Lower bounds from smaller clusters, for charges (−1, −1, +4, −1) of masses (2, 1.5, 1, 1) in a plane

Four point charges move in a continuous plane, with H = Σ pᵢ²/2mᵢ + Σᵢ<ⱼ qᵢqⱼ/rᵢⱼ and ħ = 1. Particles 1 to 4 have charges −1, −1, +4, −1 and masses 2, 1.5, 1, 1. E is the bottom of the spectrum, at zero total momentum. Labels such as 13 name groups of particles. Bound E by splitting H.

Bounds are rounded outwards (lower ones down, upper ones up), with each ν in the sums over pairs rounded down. Gaps, and percentages of them, come from the printed numbers.

If H is split into pieces, E is at least the sum of their ground energies. An attraction −g/r with kinetic energy νk²/2, where the momentum k is conjugate to the separation, has the ground energy −2g²/ν. An isolated pair has ν = 1/mᵢ + 1/mⱼ:
attracting pairs | g | ν | energy alone
13 | 4 | 1.5 | −64/3
23 | 4 | 5/3 | −19.2
34 | 4 | 2 | −16

Drop the repulsions (12, 14, 24) and divide each particle's kinetic energy equally among its attractions. Rounded down, the pairs get ν₁₃ = 5/6; ν₂₃ = 1; ν₃₄ = 4/3, so E ≥ −2[16/(5/6) + 16/1 + 16/(4/3)] = −94.40. Better, particle 3 gives 0.55 to 13, 0.39 to 23 and 0.06 to 34. Then ν₁₃ = 1.05; ν₂₃ = 1.056; ν₃₄ = 1.06, and E ≥ −2[16/1.05 + 16/1.056 + 16/1.06] ≥ −90.97.

At zero total momentum p₁ can be eliminated, and any combination Σcₙpₙ with cⱼ − cᵢ = 1 (and c₁ = 0) is conjugate to the separation of i and j. A semidefinite program picks
k₁₃ = 0.626p₂ + p₃ + 0.619p₄, ν₁₃ = 1.278
k₂₃ = −0.689p₂ + 0.311p₃ − 0.005p₄, ν₂₃ = 1.402
k₃₄ = −0.223p₃ + 0.777p₄, ν₃₄ = 1.671
To three decimals, Σνk² is 1.166p₂² + 1.497p₃² + 1.499p₄² + 0.999p₂·p₃ + p₂·p₄ + 0.999p₃·p₄, and twice the kinetic energy is 1.167p₂² + 1.5p₃² + 1.5p₄² + p₂·p₃ + p₂·p₄ + p₃·p₄. Unrounded, the latter minus the former is positive semidefinite. So E ≥ −2[16/1.278 + 16/1.402 + 16/1.671] ≥ −67.02.

A triple can also keep part of a repulsion. Each takes a positive part of the kinetic form, which fixes its three ν (rounded here, with their shares of the isolated values; the rest of each is spent in triples that lack that pair). Its energy is at least inf (hφ)/φ for its Hamiltonian h and any φ > 0 (Barta). Here log φ is a polynomial of 255 terms in compactified distances, and Bernstein expansions verify the infimum. With optimized shares:
123: potential −2.48/r₁₃ − 2.24/r₂₃ + 1/r₁₂, with ν₁₃ = 0.9043 (60%), ν₂₃ = 0.9136 (55%), ν₁₂ = 0.5182 (44%). Its pair 13 alone would have −13.60, and the triple is above −20.422.
134: potential −1.52/r₁₃ − 2.08/r₃₄ + 1/r₁₄, with ν₁₃ = 0.5438 (36%), ν₃₄ = 0.9737 (49%), ν₁₄ = 0.5165 (34%). Its pair 34 alone would have −8.887, and the triple is above −13.097.
234: potential −1.76/r₂₃ − 1.92/r₃₄ + 1/r₂₄, with ν₂₃ = 0.6938 (42%), ν₃₄ = 0.9091 (45%), ν₂₄ = 0.5970 (36%). Its pair 23 alone would have −8.929, and the triple is above −12.830.
So E ≥ −20.422 − 13.097 − 12.830 ≥ −46.35.

From above, 200 correlated Gaussians give E ≤ −45.03, in ball arithmetic. Relative to that energy:
pieces | E ≥ | gap | seconds
pairs, equal shares | −94.40 | 110% | –
pairs, tuned shares | −90.97 | 102% | –
pairs, mixed momenta | −67.02 | 49% | 0.03
triples | −46.35 | 2.9% | 120
Thus −46.35 ≤ E ≤ −45.03, from the row for triples. Triples close 94% of the gap that pairs leave.

The rest is uncertified. The triples' own trial energies add up to −46.02, so up to about 25% of their gap comes from bounding them, and the rest from the splitting. With the repulsions dropped, the best triples would give about −65.4. In the Gaussian state the repulsion is 6.21 (12), 5.16 (14) and 4.80 (24), or 74% of the pairs' gap of 21.99. Each triple's mean in that state exceeds its bound. The last column is the loss, relative to |E|, of the best splitting without that triple and its copies.
triple | mean | excess, over all copies | loss without it
123 | −19.981 | 0.441 | 16%
134 | −12.663 | 0.434 | 13%
234 | −12.395 | 0.435 | 12%

The relaxations' optimal ⟨1/r⟩, beside the Gaussian state's:
pairs | coupling | pairs' optimum | triples' optimum | Gaussians
12 | +1 | dropped | 6.0 | 6.21
13 | −4 | 12.5 | 10 | 10.4
14 | +1 | dropped | 4.9 | 5.16
23 | −4 | 11.4 | 9.2 | 9.12
24 | +1 | dropped | 4.5 | 4.80
34 | −4 | 9.58 | 7.2 | 7.04